An exciton in a cavity of radius 3: a lower bound from the local energy, built term by term

Particles 1 and 2 move with masses 1 and 5 and charges −1 and 1, around a fixed centre. The distances of 1 and 2 from the centre are a and b, and from each other u. Throughout, ∇² stands for Σ∇ᵢ²/mᵢ and ∇f·∇g for Σ∇ᵢf·∇ᵢg/mᵢ, summed over the moving particles. A hard wall confines them to a ≤ 3 and b ≤ 3. E is the ground-state energy. In units with ħ = 1, in which the Coulomb energy of unit charges at unit distance is 1,
  H = −∇²/2 + V, with V = −1/u.
A large variational calculation gives E ≈ −0.128698 (computed). The task is to prove a lower bound without a basis set.

The configurations are |a − b| ≤ u ≤ a + b, with a ≤ 3 and b ≤ 3. The cosines of the triangle's angles at 1, 2 and the centre are c₁ = (a² + u² − b²)/(2au), c₂ = (b² + u² − a²)/(2bu) and c = (a² + b² − u²)/(2ab). The lowest state is unique and has no nodes, so it is a function of a, b and u. With Δ = ∇²,
  |∇a|² = 1, |∇b|² = 1/5, |∇u|² = 6/5, ∇a·∇b = 0, ∇a·∇u = c₁, ∇b·∇u = c₂/5, Δa = 2/a, Δb = 2/(5b), Δu = 12/(5u).

The local energy of φ = exp(−S) is
  W = Hφ/φ = V + ΔS/2 − |∇S|²/2.
For any state ψ of this form, integration by parts gives ⟨ψ|H − W|ψ⟩ = ∫|∇ψ − ψ∇φ/φ|²/2 ≥ 0, so E ≥ inf W (Barta's inequality). Here S must be finite inside the region. It may have cusps, but no kink across a surface, which would add a delta function to W. W is concave in the coefficients of S, so optimizing them is a convex problem with one constraint for each configuration, and only a few constraints are active. Adding a multiple of f to S changes W at the rate Δf/2 − ∇S·∇f. It can raise the best bound by at most its coefficient times the sum of these rates, weighted by the active constraints' Lagrange multipliers. Limits are for ε → 0⁺. Where W diverges, the constraint is that its leading coefficient is not negative, and the rates are those of that coefficient. The rates use the printed coefficients. Multipliers and optimized values are only computed. The multipliers add up to 1, apart from those where W diverges, and negligible ones are left out. “Proved” means that W ≥ the bound, with its denominators cleared, was verified rigorously for all configurations by Bernstein subdivision. Proved bounds are rounded down, and the gaps and their percentages come from the bounds and E as printed.

Start with S = αu + β ln(9 − a²) + γ ln(9 − b²), for which
  W = (6α − 5)/(5u) − 3α²/5 − 3β/(9 − a²) + 2αβac₁/(9 − a²) − 2(β² + β)a²/(9 − a²)² − 3γ/(5(9 − b²)) + 2αγbc₂/(5(9 − b²)) − 2(γ² + γ)b²/(5(9 − b²)²).
With γ = −0.4, β = −0.4 and α = 0.84, E ≥ −0.37 is proved, which leaves a gap of 0.24 to the computed E.
At the optimum, the active constraints are:
  (1) a = 1.9, b = 1.9, u = 3.8 (in line on opposite sides of the centre): multiplier 1
  (2) a = 1, b = 1, u = ε (particles 1 and 2 together): εW → 6α/5 − 1, multiplier 0.88
Constraint (1) lies on a = b, u = 2b, where
  W = (6α − 5)/(10b) − 3(5β + γ)/(5(9 − b²)) − 2(5β + γ)b²/(5(9 − b²)²) − (α − 2βb/(9 − b²))²/2 − (α − 2γb/(9 − b²))²/10.

Each new term comes from a scan of simple ones, with constants sized from the variational wave function. Every candidate in turn is added, with all the coefficients roughly optimized, and one is picked by how much of the gap it closes, with a penalty for a long Δf. The other candidates shown are sampled afterwards, favouring those that gain, but leaving out any that beat it or nearly tie. Pairs of the candidates shown are tried too, though some may be skipped. A pair is kept only if it looks clearly better than those tried that include the term picked and have no tiny coefficient. The search also tries dropping a term that it added earlier, or changing any constant in it. These tries are reported only when they are adopted.

Round 1. About 200 candidates are tried for a term δf, including these:
  f = ln(5 + a + b + u), Δf = 2/(a(5 + a + b + u)) + 2/(5b(5 + a + b + u)) + 12/(5u(5 + a + b + u)) − 2(6 + 5c₁ + c₂)/(5(5 + a + b + u)²). It makes εW → δ/35 at a = 1 + ε, b = ε, u = 1, so δ ≥ 0.
  f = a²u², Δf = 36a²/5 + 6u² + 8auc₁.
  f = u², Δf = 36/5.
  f = ln(1 + a + b + u), Δf = 2/(a(1 + a + b + u)) + 2/(5b(1 + a + b + u)) + 12/(5u(1 + a + b + u)) − 2(6 + 5c₁ + c₂)/(5(1 + a + b + u)²). It makes εW → δ/15 at a = 1 + ε, b = ε, u = 1, so δ ≥ 0.
  f = (b − u)²/(1 + a), Δf = 4(b − u)/(5b(1 + a)) − 24(b − u)/(5u(1 + a)) + 2(7 − 2c₂)/(5(1 + a)) − 2(b − u)²/(a(1 + a)²) + 4c₁(b − u)/(1 + a)² + 2(b − u)²/(1 + a)³. It makes εW → −δ/5 at a = 1 + ε, b = ε, u = 1, so δ ≤ 0.
With all the coefficients optimized again:
  f | rates at (1), (2) | weighted sum | best δ | bound
  ln(5 + a + b + u) | −0.154, 0.171 | −0.0035 | no gain (meaning under about 1% of what is left to gain)
  a²u² | −13, 0 | −13 | −0.0016 | −0.346
  u² | −6.6, 0 | −6.6 | −0.018 | −0.288
  ln(1 + a + b + u) | −0.24, 0.4 | 0.11 | no gain
  (b − u)²/(1 + a) | −0.90, −1.2 | −2.0 | −0.056 | −0.322
Keep u², so that S = αu + β ln(9 − a²) + γ ln(9 − b²) + δu².
With δ = −0.02, γ = −0.97, β = −0.64 and α = 0.834, E ≥ −0.294 is proved, which leaves a gap of 0.17.
At the optimum, the active constraints are:
  (1) a = 1.79, b = 0.55, u = 1.24 (in line on the same side of the centre): multiplier 0.96
  (2) a = 0.8, b = 2.8, u = 3.6 (in line on opposite sides of the centre): multiplier 0.04
  (3) a = 1, b = 1, u = ε (particles 1 and 2 together): εW → 6α/5 − 1, multiplier 0.31
Constraint (1) lies on a = b + ℓ, u = ℓ for some ℓ, where
  W = (6α − 5)/(5ℓ) + 18δ/5 − 3β/((3 + b + ℓ)(3 − b − ℓ)) − 2β(b + ℓ)²/((3 + b + ℓ)²(3 − b − ℓ)²) − 3γ/(5(9 − b²)) − 2γb²/(5(9 − b²)²) − (α + 2δℓ − 2β(b + ℓ)/((3 + b + ℓ)(3 − b − ℓ)))²/2 − (α + 2δℓ + 2γb/(9 − b²))²/10.

Round 2. About 200 candidates are tried for a term ηf, including these:
  f = a², Δf = 6.
  f = abu/(10 + a + b + u)². It makes εW → η/720 at a = 1 + ε, b = ε, u = 1, so η ≥ 0.
  f = ln(0.5 + u), Δf = 12/(5u(0.5 + u)) − 6/(5(0.5 + u)²).
  f = b², Δf = 6/5.
  f = bu/(b + u), Δf = −2(a²bu − 6b⁴ − b³u − bu³ − u⁴)/(5bu(b + u)³). It makes εW → η/5 at a = 1 + ε, b = ε, u = 1, so η ≥ 0.
  f = (a − b)/(5 + u), Δf = 2/(a(5 + u)) − 2/(5b(5 + u)) − 12(a − b)/(5u(5 + u)²) + 2(c₂ − 5c₁)/(5(5 + u)²) + 12(a − b)/(5(5 + u)³). It makes εW → −η/30 at a = 1 + ε, b = ε, u = 1, and εW → η/6 at a = ε, b = 1 + ε, u = 1, so η = 0.
With all the coefficients optimized again:
  f | rates at (1), (2), (3) | weighted sum | best η | bound
  a² | −1.2, 1.7, 0 | −1.1 | −0.043 | −0.251
  abu/(10 + a + b + u)² | 0.0011, 0.00094, 0.0083 | 0.0037 | no gain
  ln(0.5 + u) | −0.40, −0.41, 2.4 | 0.34 | 0.011 | −0.286
  b² | 0.75, −5.4, 0 | 0.50 | 0.11 | −0.263
  bu/(b + u) | 0.041, −0.65, 1.2 | 0.39 | no gain
Keep a², so that S = αu + β ln(9 − a²) + γ ln(9 − b²) + δu² + ηa².
With η = −0.04, δ = −0.017, γ = −0.94, β = −0.98 and α = 0.834, E ≥ −0.254 is proved, which leaves a gap of 0.13.
At the optimum, the active constraints are:
  (1) a = 1.37, b = 0.24, u = 1.13 (in line on the same side of the centre): multiplier 0.88
  (2) a = 0.74, b = 2.64, u = 3.38 (in line on opposite sides of the centre): multiplier 0.11
  (3) a = 2.78, b = 1.67, u = 1.11 (in line on the same side of the centre): multiplier 0.01
  (4) a = 1, b = 1, u = ε (particles 1 and 2 together): εW → 6α/5 − 1, multiplier 0.25
Constraint (2) lies on b = a + ℓ, u = 2a + ℓ for some ℓ, where
  W = 18δ/5 + 3η + (6α − 5)/(5(2a + ℓ)) − 3γ/(5(3 + a + ℓ)(3 − a − ℓ)) − 2γ(a + ℓ)²/(5(3 + a + ℓ)²(3 − a − ℓ)²) − 3β/(9 − a²) − 2βa²/(9 − a²)² − (α + 2δ(2a + ℓ) + 2ηa − 2βa/(9 − a²))²/2 − (α + 2δ(2a + ℓ) − 2γ(a + ℓ)/((3 + a + ℓ)(3 − a − ℓ)))²/10.

Round 3. About 200 candidates are tried for a term ζf, including these:
  f = (a − b)²/(1 + a + b), Δf = 4(a − b)/(a(1 + a + b)) − 4(a − b)/(5b(1 + a + b)) + 12/(5(1 + a + b)) − 2(a − b)²/(a(1 + a + b)²) − 2(a − b)²/(5b(1 + a + b)²) − 16(a − b)/(5(1 + a + b)²) + 12(a − b)²/(5(1 + a + b)³). It makes εW → −ζ/4 at a = 1 + ε, b = ε, u = 1, so ζ ≤ 0.
  f = u(a − b)/(1 + a + b). It makes εW → −3ζ/20 at a = 1 + ε, b = ε, u = 1, and εW → 3ζ/4 at a = ε, b = 1 + ε, u = 1, so ζ = 0.
  f = a²u, Δf = 12a²/(5u) + 6u + 4ac₁.
  f = b².
  f = ln(3 + b), Δf = 2/(5b(3 + b)) − 1/(5(3 + b)²). It makes εW → ζ/15 at a = 1 + ε, b = ε, u = 1, so ζ ≥ 0.
  f = (a − b)²/(3 + a + b)³, Δf = 4(a − b)/(a(3 + a + b)³) − 4(a − b)/(5b(3 + a + b)³) + 12/(5(3 + a + b)³) − 6(a − b)²/(a(3 + a + b)⁴) − 6(a − b)²/(5b(3 + a + b)⁴) − 48(a − b)/(5(3 + a + b)⁴) + 72(a − b)²/(5(3 + a + b)⁵). It makes εW → −11ζ/1280 at a = 1 + ε, b = ε, u = 1, so ζ ≤ 0.
  f = abu/(10 + a + b + u)². It makes εW → ζ/720 at a = 1 + ε, b = ε, u = 1, so ζ ≥ 0.
The rates are left out, because not all their weighted sums are reliable.
With all the coefficients optimized again:
  f | best ζ | bound
  (a − b)²/(1 + a + b) | −0.012 | −0.248
  a²u | 0.0039 | −0.246
  b² | 0.074 | −0.240
  ln(3 + b) | 0.48 | −0.237
  (a − b)²/(3 + a + b)³ | −0.39 | −0.248
  abu/(10 + a + b + u)² | 0.81 | −0.250
Keep ln(3 + b), so that S = αu + β ln(9 − a²) + γ ln(9 − b²) + δu² + ηa² + ζ ln(3 + b).
With ζ = 0.5, η = −0.04, δ = −0.025, γ = −0.9, β = −0.989 and α = 0.834, E ≥ −0.24 is proved, which leaves a gap of 0.11.
At the optimum, the active constraints are:
  (1) a = 0.8, b = 1, u = 1.8 (in line on opposite sides of the centre): multiplier 0.51
  (2) a = 1.74, b = 1.3, u = 0.44 (in line on the same side of the centre): multiplier 0.29
  (3) a = 0.42, b = 2.61, u = 3.03 (in line on opposite sides of the centre): multiplier 0.11
  (4) a = 2.48, b = 1.65, u = 0.83 (in line on the same side of the centre): multiplier 0.09

Round 4. About 200 candidates are tried for a term κf, including these:
  f = u²/(3 + a + b), Δf = 36/(5(3 + a + b)) − 2u²/(a(3 + a + b)²) − 2u²/(5b(3 + a + b)²) − 4u(5c₁ + c₂)/(5(3 + a + b)²) + 12u²/(5(3 + a + b)³). It makes εW → −κ/16 at a = ε, b = 1 + ε, u = 1, so κ ≤ 0.
  f = b²/(a + u), Δf = 6/(5(a + u)) − 2b²/(a(a + u)²) − 12b²/(5u(a + u)²) − 4bc₂/(5(a + u)²) + 2b²(11 + 10c₁)/(5(a + u)³). It makes εW → −κ at a = ε, b = 1 + ε, u = 1, so κ ≤ 0.
  f = a²b², Δf = 6a²/5 + 6b².
  f = a²u.
With all the coefficients optimized again:
  f | rates at (1), (2), (3), (4) | weighted sum | best κ | bound
  u²/(3 + a + b) | −0.27, 0.39, −1.2, −0.044 | −0.16 | −0.12 | −0.223
  b²/(a + u) | 0.25, 0.90, −0.51, 1.3 | 0.45 | no gain
  a²b² | 1.7, 0.13, 16, −19 | 0.95 | no gain
  a²u | 4.2, 7.1, 7.9, −7.7 | 4.4 | 0.0083 | −0.219
Keep a²u, so that S = αu + β ln(9 − a²) + γ ln(9 − b²) + δu² + ηa² + ζ ln(3 + b) + κa²u.
With κ = 0.008, ζ = 0.9, η = −0.02, δ = −0.032, γ = −0.9, β = −0.79 and α = 0.834, E ≥ −0.223 is proved, which leaves a gap of 0.094.
At the optimum, the active constraints are:
  (1) a = 0.19, b = 0.94, u = 1.13 (in line on opposite sides of the centre): multiplier 0.6
  (2) a = 2.29, b = 1.23, u = 1.06 (in line on the same side of the centre): multiplier 0.29
  (3) a = 2.15, b = 0.99, u = 3.14 (in line on opposite sides of the centre): multiplier 0.08
  (4) a = 0.37, b = 2.77, u = 2.4 (in line on the same side of the centre): multiplier 0.03
  (5) a = ε, b = ε, u = ε² (both at the centre, in the same direction from the centre): ε²W → 6α/5 − 1, multiplier 0.26

Round 5. About 200 candidates are tried for a term νf, including these:
  f = ln(5 + a²), Δf = 6/(5 + a²) − 4a²/(5 + a²)².
  f = abu/(10 + a + b + u)³. It makes εW → ν/1728 at a = ε, b = 1 + ε, u = 1, so ν ≥ 0.
  f = 1/(10 + a + u), Δf = −2/(a(10 + a + u)²) − 12/(5u(10 + a + u)²) + 2(11 + 10c₁)/(5(10 + a + u)³). It makes εW → −ν/121 at a = ε, b = 1 + ε, u = 1, so ν ≤ 0.
  f = a³, Δf = 12a.
  f = b².
  f = b²/(a + u). It makes εW → −ν at a = ε, b = 1 + ε, u = 1, so ν ≤ 0.
  f = (b − u)³/(5 + a)², Δf = 6(b − u)²/(5b(5 + a)²) − 36(b − u)²/(5u(5 + a)²) + 6(7 − 2c₂)(b − u)/(5(5 + a)²) − 4(b − u)³/(a(5 + a)³) + 12c₁(b − u)²/(5 + a)³ + 6(b − u)³/(5 + a)⁴.
With all the coefficients optimized again:
  f | rates at (1), (2), (3), (4), (5) | weighted sum | best ν | bound
  ln(5 + a²) | 0.53, −0.58, −0.44, 0.66, 0 | 0.13 | 0.33 | −0.193
  abu/(10 + a + b + u)³ | 0.0027, −0.00080, −0.00084, 0.0045, 0 | 0.0015 | 13 | −0.215
  1/(10 + a + u) | −0.032, 0.013, 0.011, −0.014, −0.012 | −0.018 | −6.3 | −0.205
  a³ | 1.1, −13, −7.5, 2.5, 0 | −3.6 | −0.014 | −0.192
  b² | 0.15, 0.75, 0.16, −4.5, 0 | 0.19 | 0.13 | −0.208
  b²/(a + u) | −0.77, 0.70, 0.12, −4.0, −1.2 | −0.68 | −0.011 | −0.217
  (b − u)³/(5 + a)² | −0.019, 0.019, 0.23, 0.034, 0 | 0.014 | no gain
Keep a³, so that S = αu + β ln(9 − a²) + γ ln(9 − b²) + δu² + ηa² + ζ ln(3 + b) + κa²u + νa³.
With ν = −0.014, κ = 0.015, ζ = 1.3, η = −0.013, δ = −0.045, γ = −0.9, β = −0.99 and α = 0.834, E ≥ −0.195 is proved, which leaves a gap of 0.066.
At the optimum, the active constraints are:
  (1) a = 1.2, b = 1, u = 1.27 (70° apart as seen from the centre): multiplier 0.864
  (2) a = 2.46, b = 1.23, u = 1.23 (in line on the same side of the centre): multiplier 0.09
  (3) a = 2.5, b = 1, u = 3.5 (in line on opposite sides of the centre): multiplier 0.03
  (4) a = 1.19, b = 2.84, u = 1.65 (in line on the same side of the centre): multiplier 0.01
  (5) a = 2.6, b = 1.3, u = 1.3 (in line on the same side of the centre): multiplier 0.006
  (6) a = ε, b = ε, u = ε² (both at the centre, in the same direction from the centre): ε²W → 6α/5 − 1, multiplier 0.3

Round 6. About 190 candidates are tried for a term τf, including these:
  f = b².
  f = (a − b)²/(1 + a + b)², Δf = −4(a² − 9ab + 5b² + 3a³ − 5a²b − 25ab² + 15b³ + 2a⁴ − 4a³b − 20ab³ + 10b⁴)/(5ab(1 + a + b)⁴). It makes εW → −3τ/4 at a = ε, b = 1 + ε, u = 1, so τ ≤ 0.
  f = (a² − b²)²/(0.5 + u), Δf = 48(a² − b²)/(5(0.5 + u)) + 8a²/(0.5 + u) + 8b²/(5(0.5 + u)) − 12(a² − b²)²/(5u(0.5 + u)²) − 8ac₁(a² − b²)/(0.5 + u)² + 8bc₂(a² − b²)/(5(0.5 + u)²) + 12(a² − b²)²/(5(0.5 + u)³).
  f = (a − b)²/(3 + a + b)², Δf = 4(a − b)/(a(3 + a + b)²) − 4(a − b)/(5b(3 + a + b)²) + 12/(5(3 + a + b)²) − 4(a − b)²/(a(3 + a + b)³) − 4(a − b)²/(5b(3 + a + b)³) − 32(a − b)/(5(3 + a + b)³) + 36(a − b)²/(5(3 + a + b)⁴). It makes εW → −5τ/32 at a = ε, b = 1 + ε, u = 1, so τ ≤ 0.
  f = bu/(5 + a + b + u). It makes εW → −τ/49 at a = ε, b = 1 + ε, u = 1, so τ ≤ 0.
With all the coefficients optimized again:
  f | rates at (1), (2), (3), (4), (5), (6) | weighted sum | best τ | bound
  b² | 0.24, 0.70, 0.13, −6.7, 0.70, 0 | 0.21 | 0.17 | −0.173
  (a − b)²/(1 + a + b)² | 0.10, −0.15, −0.16, −0.22, −0.20, 0 | 0.065 | no gain
  (a² − b²)²/(0.5 + u) | 3.8, −34, −15, −56, −52, 0 | −1.1 | −0.0047 | −0.189
  (a − b)²/(3 + a + b)² | 0.041, −0.079, −0.088, −0.12, −0.11, 0 | 0.024 | no gain
  bu/(5 + a + b + u) | −0.029, −0.13, −0.093, −0.40, −0.20, 0 | −0.045 | −0.092 | −0.190
Keep b², so that S = αu + β ln(9 − a²) + γ ln(9 − b²) + δu² + ηa² + ζ ln(3 + b) + κa²u + νa³ + τb².
With τ = 0.17, ν = −0.015, κ = 0.016, ζ = 0.5, η = −0.01, δ = −0.05, γ = −0.35, β = −0.998 and α = 0.834, E ≥ −0.175 is proved, which leaves a gap of 0.046.

In all, S = 0.834u − 0.998 ln(9 − a²) − 0.35 ln(9 − b²) − 0.05u² − 0.01a² + 0.5 ln(3 + b) + 0.016a²u − 0.015a³ + 0.17b²
gives E ≥ −0.175. The gap is 19% of the first one. Optimized, all the terms give −0.173, and leaving out one that was added earlier would give:
  without u²: −0.283
  without a²: −0.176
  without ln(3 + b): −0.182
  without a²u: −0.234
  without a³: −0.208